A static Holstein distortion of the extended Hubbard model on the chain at n = 1

Spin-½ electrons move on an infinite one-dimensional lattice with sites A and B in each cell. Each cell's bonds, with the far end's cell offset in brackets, are A–B, B–A(1). Each site has two bonds.

  H = Σ_bonds [−t T_ij + V q_i q_j] + Σ_sites (U/2) q_i²,

with T_ij = Σ_σ (c†_iσ c_jσ + h.c.) and q_i = n_i − 1. Here t = 1, V = 0.5 and U = 1. There is n = 1 electron per site, and e is the ground-state energy per site. A static distortion adds u n_i to H on A, and subtracts it on B, at an elastic cost Ku² per site, with |u| ≤ 4. For which K does the minimum of Φ = e(u) + Ku² provably lie at u ≠ 0, and where?

Bounds on e, Φ and |u| are rounded outwards (lower ones down, upper ones up), and the limits on K down. Gaps come from the printed numbers.

Lower bounds come from Anderson's argument. In a symmetry-averaged state equivalent terms have equal means, so one cell of H − μ Σ q_i has the same mean as any cluster operator h with the same total coefficient for each type of term. That mean is at least the lowest level of h over all particle numbers. All sites are equivalent. At u ≠ 0 only the symmetries that keep the distortion count, so some types split. The coefficients are optimized on the sites A0 B0 A1 B1, and then on A0 B0 A1 B1 A2 B2 A3, there with T_ij and S_i·S_j allowed on further pairs (S_i the spin at i), in 1 s a point. Sites are named by position, so B1 is site B of cell 1. Upper bounds are from matrix-product states of bond dimension up to 56. The gap between the two is given relative to the energy 1.1358 that the undistorted trial state gains over uncorrelated sites, filled at random so as to minimize just the on-site terms. At u = 0 these have energy 0.

At u = 0, with sites numbered from 1 as listed, the coefficients on four sites round to
  h = −(T_12 + T_34)/2 − T_23 + 0.14(q_1² + q_4²)/2 + 0.86(q_2² + q_3²)/2 + 0.5(q_1 q_2 + q_3 q_4)/2 + 0.5 q_2 q_3.
With 0, 1, 2, … electrons the lowest levels are about 2.00, −0.31, −2.02, −2.35, −2.598, −2.35, −2.02, −0.31, 2.00. The proved minimum gives e ≥ −2.5981/2 ≥ −1.2991.

At u = 2, the coefficients on four sites, at μ = −0.03, round to
  h = −0.51 T_12 − 0.99 T_23 − 0.5 T_34 + 0.01 q_1² + 0.49 q_3² + 0.43 q_2² + 0.07 q_4² + 0.15 q_1 q_2 + 0.57 q_2 q_3 + 0.28 q_3 q_4 − 0.13 q_1 + 2.16 q_3 − 2.14 q_2 + 0.17 q_4.
The levels are about 1.94, −1.65, −4.46, −4.71, −4.822, −4.73, −4.60, −1.72, 2.06. The proved minimum gives e ≥ −4.8223/2 ≥ −2.4112.

The table's other lower bounds, including all those on 7 sites, come from separate certificates that are not shown. Unless stated otherwise, what follows uses the better lower bound in each row.
u | lower bound, 4 sites | lower bound, 7 sites | upper bound | gap
0 | −1.2991 | −1.1750 | −1.1358 | 3.5%
0.25 | −1.3246 | −1.2113 | – | –
0.5 | −1.3981 | −1.3076 | −1.2983 | 0.82%
1 | −1.6560 | −1.6066 | −1.6047 | 0.17%
1.5 | −2.0078 | −1.9809 | −1.9804 | 0.044%
2 | −2.4112 | −2.3957 | −2.3955 | 0.018%
2.5 | −2.8442 | −2.8347 | −2.8345 | 0.018%
3 | −3.2954 | −3.2893 | −3.2891 | 0.018%
4 | −4.2295 | −4.2266 | – | –

The lattice distorts if some trial state has Φ below the lower bound at u = 0:
  u = 0.5: (−1.1750 + 1.2983)/0.5² proves it for K < 0.493
  u = 1: (−1.1750 + 1.6047)/1² proves it for K < 0.429
  u = 1.5: (−1.1750 + 1.9804)/1.5² proves it for K < 0.357
  u = 2: (−1.1750 + 2.3955)/2² proves it for K < 0.305
  u = 2.5: (−1.1750 + 2.8345)/2.5² proves it for K < 0.265
  u = 3: (−1.1750 + 3.2891)/3² proves it for K < 0.234
So u ≠ 0 for every K < 0.493. The bound from four sites would reach K < 0.305. If the trial energy at u = 0 were exact, the limit would be 0.650.

A symmetry reverses u, and e is concave in u since H is linear in it. So between grid points e lies above the chords of the lower bounds. At K = 0.39 the best trial state has Φ ≤ −1.6047 + 0.39 × 1² ≤ −1.2147.
range of u | slope of the chord | Φ is at least | verdict
0 to 0.25 | −0.1452 | −1.1886 | excluded
0.25 to 0.5 | −0.3852 | −1.2102 | excluded
0.5 to 1 | −0.598 | −1.2379 | possible
1 to 1.5 | −0.7486 | −1.2166 | possible
1.5 to 2 | −0.8296 | −1.1034 | excluded
2 to 2.5 | −0.878 | −0.8357 | excluded
2.5 to 3 | −0.9092 | −0.3972 | excluded
3 to 4 | −0.9373 | 0.2207 | excluded
Solving for the crossings, and rounding outwards, leaves 0.52 ≤ |u| ≤ 1.05.

At K = 0.27, u = 1.5 gives Φ ≤ −1.3729, which leaves 1.26 ≤ |u| ≤ 1.6. At K = 0.8, u = 0 gives Φ ≤ −1.1358, which leaves |u| ≤ 0.42. At K = 2, u = 0 gives Φ ≤ −1.1358, which leaves |u| ≤ 0.19.